Ground state of a quantum graph with two independent loops and three Dirichlet ends

The wires are AB, AC, AD, BG, DE, DF, FG of length 1; AF, EH, BO, EO, GO of length 2. On each, the Hamiltonian is −d²/dx². At an end marked O, ψ = 0. At the vertices A to H, ψ is continuous and its outgoing slopes add up to zero. Bound the lowest level λ₁.

Bounds are rounded outwards (lower ones down, upper ones up), and the tabulated energies are rounded up. Gaps come from the printed bounds.

The total length is 17, and cutting AC or EH would isolate a part from O, so rearrangement onto an interval with one free end gives λ₁ ≥ π²/1156 ≥ 0.00853.

The torsion function w solves −w″ = 1. Its vertex values, named after the vertices, obey Σ(own − neighbour's)/ℓ = Σℓ/2, summed over a vertex's wires, of lengths ℓ:

7A − 2B − 2C − 2D − F = 5
−2A + 5B − 2G = 4
−2A + 2C = 1
−2A + 6D − 2E − 2F = 3
−2D + 4E − H = 5
−A − 2D + 5F − 2G = 4
−2B − 2F + 5G = 4
−E + H = 2

So (A, B, C, D, E, F, G, H) = (444, 344, 463, 437, 380, 430, 340, 456)/38.

wire | ℓ | w, with x from the first end | maximum | ∫w | ∫w²
AB | 1 | 222/19 − 81x/38 − x²/2 | 222/19 at A | 10.452 | 109.818
AC | 1 | 222/19 + x − x²/2 | 463/38 at C | 12.018 | 144.444
AD | 1 | 222/19 + 6x/19 − x²/2 | 11.73 at x = 6/19 | 11.675 | 136.320
AF | 2 | 222/19 + 31x/38 − x²/2 | 12.02 at x = 31/38 | 71/3 | 280.123
BG | 1 | 172/19 + 15x/38 − x²/2 | 9.131 at x = 15/38 | 109/12 | 82.509
DE | 1 | 23/2 − x − x²/2 | 23/2 at D | 65/6 | 117.550
DF | 1 | 23/2 + 6x/19 − x²/2 | 11.55 at x = 6/19 | 11.491 | 132.053
EH | 2 | 10 + 2x − x²/2 | 12 at H | 68/3 | 257.600
FG | 1 | 215/19 − 71x/38 − x²/2 | 215/19 at F | 10.215 | 104.813
BO | 2 | 172/19 − 67x/19 − x²/2 | 172/19 at B | 9.719 | 60.935
EO | 2 | 10 − 4x − x²/2 | 10 at E | 32/3 | 73.600
GO | 2 | 170/19 − 66x/19 − x²/2 | 170/19 at G | 9.614 | 59.602

For a positive function, the least value of −w″/w is a lower bound (Barta), so λ₁ ≥ 1/max w ≥ 0.08207. As a trial state, w gives λ₁ ≤ ∫w/∫w² ≈ 152.101/1559.37, at most 0.09755.

A bound on λ₂ comes from the trace of the Green function. Between vertices it is the inverse R of the conductance matrix, and 380R has the lower triangle

A: 469
B: 286 364
C: 469 286 849
D: 342 228 342 456
E: 228 152 228 304 456
F: 329 246 329 342 228 469
G: 246 244 246 228 152 286 364
H: 228 152 228 304 456 228 152 1216

Setting ψ = 0 at all vertices lowers no level, and reduces Σ1/λₙ by T = Σℓ(Rᵤᵤ + Rᵤᵥ + Rᵥᵥ)/3 = (1119 + 1787 + 1267 + 2534 + 972 + 1216 + 1267 + 4256 + 1119 + 728 + 912 + 728)/1140 = 3581/228. It leaves the lowest levels π²/4 and π²/4. So 1/λ₁ ≤ T + 4/π², or λ₁ ≥ 0.06206, and 1/λ₂ ≤ T + 8/π² − 1/0.09755, or λ₂ ≥ 0.159.

The energy of w is 152.101/1559.37 ≈ 0.09754, and its variance is 17/1559.37 − 0.09754² ≈ 0.001388. Temple's bound is 0.09754 − 0.001388/(0.159 − 0.09754), so λ₁ ≥ 0.07495, no better than Barta's 0.08207. Each further step solves −v″ = w and replaces w by v. The table gives its energy and variance, and Temple's bound both with λ₂ ≥ 0.159 and with λ₂ ≥ 0.321, which an exact count of levels proves.

step | upper | variance | lower, with 0.159 | with 0.321 | smaller gap/upper | time so far
1 | 0.097541 | 0.001388 | 0.07495 | 0.09132 | 6.4% | <1 ms
2 | 0.0968966 | 4.4×10⁻⁶ | 0.096825 | 0.096876 | 0.021% | 2 ms
3 | 0.096891162 | 6.6×10⁻⁸ | 0.09689009 | 0.09689086 | 0.00031% | 3 ms
4 | 0.09689098194 | 3.6×10⁻⁹ | 0.096890923 | 0.096890965 | 1.7×10⁻⁵% | 5 ms